Bounds on the charge gap of 2-pyrone in the Hubbard model

The molecule is C₅H₄O₂, with the SMILES O=C1C=CC=CO1. Its seven heavy atoms, numbered in that order, have one π orbital each, and the seven bonds are 1–2–…–7 and 2–7. The Hamiltonian is H = −t Σ hᵢⱼ + Σ εᵢnᵢ + U Σ nᵢ↑nᵢ↓, where hᵢⱼ = Σσ (c†ᵢσ cⱼσ + h.c.) hops along a bond. Here t = 1 and U = 2, so energies are in units of t. The site energy εᵢ is −1 on oxygen 1, −3 on oxygen 7, and 0 elsewhere.

E(N) is the lowest energy of this finite lattice model with N π electrons and any spin. We bound Δ = E(9) + E(7) − 2E(8), the model's ionization energy less its electron affinity.

Bounds are rounded outwards (lower ones down, upper ones up). Differences and percentages come from the printed numbers.

The Hückel levels are −3.6415, −1.7383, −1.4888, −0.6638, 0.5263, 1.1387 and 1.8673, so eight free electrons close a shell below a gap of 1.1901. Atom by atom, the frontier orbitals are (0.53, −0.18, −0.53, −0.17, 0.41, 0.45, −0.12) at −0.6638 and (0.25, −0.38, −0.32, 0.55, 0.03, −0.56, 0.27) at 0.5263.

energy | N = 7 | N = 8 | N = 9 | second difference
free electrons | −14.4010 | −15.0648 | −14.5385 | 1.1901
least interaction energy | 0 | 2 | 4 | 0
best determinant found (upper bounds) | −10.644 | −10.035 | −8.541 | 0.885
Lanczos vector (upper bounds) | −10.956 | −10.431 | −8.828 | 1.078

The Lanczos vectors have spins 1/2, 0 and 1/2. To prove Δ > 0, lower bounds on E(7) and E(9) must add up to more than 2×(−10.431) = −20.862. For each N we minimize ⟨H⟩ over moments for which ⟨A†B⟩ is a positive semidefinite matrix and ⟨A†(Σnᵢ − N)⟩ = 0, and verify the dual solution in interval arithmetic. For N = 7 and 9 every multiplet has a member with total Sᶻ = ½, so that is fixed too. Rung 0 draws A and B from 1, cᵢσ, nᵢ, nᵢ↑nᵢ↓, cᵢ↑cᵢ↓ and the spins Sᵢ, and each later rung adds a family, all together with adjoints, spin-rotated images and i ↔ j.

rung | added | most moments | seconds | E(7) ≥ | E(8) ≥ | E(9) ≥ | Δ ≥ | Δ ≤
0 | – | 294 | 0.4 | −12.939 | −12.698 | −10.522 | −2.599 | 5.612
1 | nᵢ↓cᵢ↑ on the 7 atoms | 420 | 0.6 | −11.173 | −10.635 | −9.074 | 0.615 | 1.486
2 | Sᶻᵢcⱼ↑ + S⁻ᵢcⱼ↓ on the 7 bonds | 876 | 2.5 | −11.046 | −10.510 | −8.917 | 0.899 | 1.236
3 | Sᶻᵢcₖ↑ + S⁻ᵢcₖ↓ on the 8 pairs i, k two bonds apart | 1779 | 14 | −11.016 | −10.475 | −8.886 | 0.960 | 1.166
4 | c†c and cc on all 21 pairs (the D, Q and G conditions) | 3072 | 91 | −10.985 | −10.454 | −8.847 | 1.030 | 1.124
5 | nᵢcⱼ↑ on the 7 bonds | 3851 | 127 | −10.982 | −10.451 | −8.843 | 1.037 | 1.118

Rung 1 is the first to prove Δ > 0. By the last, eight electrons are favoured over both 7 and 9 for every chemical potential between −10.431 + 10.982 = 0.551 and −8.843 + 10.431 = 1.588. Rung 2 shows that the determinants' 0.885 is too low. The last brackets on the three energies are 0.026, 0.020 and 0.015 wide, which makes that on Δ 0.081 wide, or 7.5% of the trial states' |Δ|.

Rung 3 gives these bounds when it is told less about the sector.

rung 3 with | E(7) ≥ | E(8) ≥ | E(9) ≥ | Δ ≥ | Δ ≤
no condition on Sᶻ | −11.045 | −10.475 | −8.922 | 0.895 | 1.166
only ⟨Σnᵢ⟩ = N | −11.045 | −10.475 | −8.923 | 0.894 | 1.166

These are some of the last rung's uncertified moments, with the trial states' in brackets.

moment | N = 7 | N = 8 | N = 9
⟨n₁⟩ | 1.120 (1.122) | 1.435 (1.436) | 1.631 (1.634)
⟨n₂⟩ | 0.829 (0.828) | 0.882 (0.878) | 1.005 (1.001)
⟨n₃⟩ | 0.882 (0.883) | 1.004 (1.004) | 1.189 (1.193)
⟨n₄⟩ | 0.860 (0.858) | 0.958 (0.957) | 1.140 (1.140)
⟨n₅⟩ | 0.904 (0.904) | 1.026 (1.028) | 1.085 (1.083)
⟨n₆⟩ | 0.752 (0.748) | 0.929 (0.929) | 1.095 (1.093)
⟨n₇⟩ | 1.653 (1.657) | 1.766 (1.768) | 1.855 (1.855)
Σ⟨nᵢ↑nᵢ↓⟩ | 1.431 (1.462) | 2.029 (2.050) | 2.650 (2.668)